A Coulomb centre in an anisotropic trap

(a) A particle in three dimensions has H = p₁² + p₂² + p₃² − 1/r + y²/16 + z²/4, with ħ = 1 and momenta p₁, p₂, p₃ along x, y, z. Enclose its lowest energy E₀.
(b) As in (a), with H = p₁² + p₂² + p₃² − 1/r + x²/16 + y²/16 + z²/4.
(c) As in (a), with H = p₁² + p₂² + p₃² − 1/r + x² + y²/16 + z²/4.

Bounds are rounded outwards (lower ones down, upper ones up). Gaps and percentages come from the rounded numbers as printed.

(a) Split the coefficient of pᵢ² as sᵢ² + tᵢ². Expanding Σ‖(sᵢ∂ᵢ + κxᵢ/r)ψ‖² ≥ 0 gives Σsᵢ²pᵢ² ≥ (κ/r)Σsᵢ(1 − xᵢ²/r²) − κ², and the last sum is at least that of the two smallest sᵢ, so κ can be set to cancel the Coulomb term. The rest of each kinetic term goes to the trap, as t²p² + w²x² ≥ tw.

All of the kinetic energy: s = (1, 1, 1) needs κ = 1/(1 + 1) = 1/2, so E₀ ≥ −1/4 = −0.25.

One share for all axes: s = (4/5, 4/5, 4/5) leaves t = (3/5, 3/5, 3/5), and needs κ = 1/(4/5 + 4/5) = 5/8, so E₀ ≥ −25/64 + 3/20 + 3/10 = 19/320 > 0.059.

A share for each axis: s = (1, 12/13, 3/5) leaves t = (0, 5/13, 4/5), and needs κ = 1/(3/5 + 12/13) = 65/99, so E₀ ≥ −4225/9801 + 5/52 + 2/5 > 0.065.

A radial state sees the averages over the axes, (−∇² + V) with V = 5r²/48 − 1/r; call the bracket's lowest level ε. Take ψ = (1 + 4r/3)φ with φ = e^(−4r/3), so that ψ′/φ = −16r/9. Averaging over the normalized φ², ⟨rⁿ⁺¹⟩/⟨rⁿ⟩ = 3(n + 3)/8, so ⟨1/r⟩ = 4/3, ⟨r⟩ = 9/8, ⟨r²⟩ = 27/16, ⟨r³⟩ = 405/128 and ⟨r⁴⟩ = 3645/512. Then
  norm = ⟨16r²/9 + 8r/3 + 1⟩ = 3 + 3 + 1 = 7
  kinetic = ⟨256r²/81⟩ = 16/3
  potential = ⟨5r⁴/27 + 5r³/18 + 5r²/48 − 16r/9 − 8/3 − 1/r⟩ = 675/512 + 225/256 + 45/256 − 2 − 8/3 − 4/3 = −1857/512
and ε ≤ (16/3 − 1857/512)/7 = 2621/10752 < 0.244. Hence E₀ ≤ ε ≤ 2621/10752 < 0.244.

So 0.065 ≤ E₀ ≤ 0.244, a gap of 27% of the kinetic energy (0.671). Numerically (uncertified) E₀ ≈ 0.1784. On the same scale the lower bounds −0.250, 0.059 and 0.065 miss it by 64%, 18% and 17%, and the upper by 9.8%.

(b) All of the kinetic energy: s = (1, 1, 1) needs κ = 1/(1 + 1) = 1/2, so E₀ ≥ −1/4 = −0.25.

One share for all axes: s = (4/5, 4/5, 4/5) leaves t = (3/5, 3/5, 3/5), and needs κ = 1/(4/5 + 4/5) = 5/8, so E₀ ≥ −25/64 + 3/20 + 3/20 + 3/10 = 67/320 > 0.209.

A radial state sees the averages over the axes, (−∇² + V) with V = r²/8 − 1/r; call the bracket's lowest level ε. Take ψ = (1 + 2r)φ with φ = e^(−3r/2), so that ψ′/φ = 1/2 − 3r. Averaging over the normalized φ², ⟨rⁿ⁺¹⟩/⟨rⁿ⟩ = (n + 3)/3, so ⟨1/r⟩ = 3/2, ⟨r⟩ = 1, ⟨r²⟩ = 4/3, ⟨r³⟩ = 20/9 and ⟨r⁴⟩ = 40/9. Then
  norm = ⟨4r² + 4r + 1⟩ = 16/3 + 4 + 1 = 31/3
  kinetic = ⟨9r² − 3r + 1/4⟩ = 12 − 3 + 1/4 = 37/4
  potential = ⟨r⁴/2 + r³/2 + r²/8 − 4r − 4 − 1/r⟩ = 20/9 + 10/9 + 1/6 − 4 − 4 − 3/2 = −6
and ε ≤ (37/4 − 6)/(31/3) = 39/124 < 0.315. Hence E₀ ≤ ε ≤ 39/124 < 0.315.

So 0.209 ≤ E₀ ≤ 0.315, a gap of 14% of the kinetic energy (0.771). Numerically (uncertified) E₀ ≈ 0.2713. On the same scale the lower bounds −0.250 and 0.209 miss it by 68% and 8.1%, and the upper by 5.7%.

(c) All of the kinetic energy: s = (1, 1, 1) needs κ = 1/(1 + 1) = 1/2, so E₀ ≥ −1/4 = −0.25.

One share for all axes: s = (3/5, 3/5, 3/5) leaves t = (4/5, 4/5, 4/5), and needs κ = 1/(3/5 + 3/5) = 5/6, so E₀ ≥ −25/36 + 4/5 + 1/5 + 2/5 = 127/180 > 0.705.

A share for each axis: s = (3/5, 4/5, 4/5) leaves t = (4/5, 3/5, 3/5), and needs κ = 1/(3/5 + 4/5) = 5/7, so E₀ ≥ −25/49 + 4/5 + 3/20 + 3/10 = 145/196 > 0.739.

A radial state sees the averages over the axes, (−∇² + V) with V = 7r²/16 − 1/r; call the bracket's lowest level ε. The state ψ = e^(−a²r²/2) has ⟨rⁿ⁺²⟩/⟨rⁿ⟩ = (n + 3)/(2a²) and ⟨r⟩ = 2/(√π·a), and kinetic energy 3a²/2. So ⟨−∇² + V⟩ = 3a²/2 + 21/(32a²) − 2a/√π, which has a minimum near a = 0.926, and a = 7/8 gives ε ≤ 147/128 + 6/7 − 7/(4√π) < 1.019. Hence E₀ ≤ ε ≤ 1797/896 − 7/(4√π) < 1.019.

So 0.739 ≤ E₀ ≤ 1.019, a gap of 24% of the kinetic energy (1.19). Numerically (uncertified) E₀ ≈ 0.8594. On the same scale the lower bounds −0.250, 0.705 and 0.739 miss it by 93%, 13% and 10%, and the upper by 13%.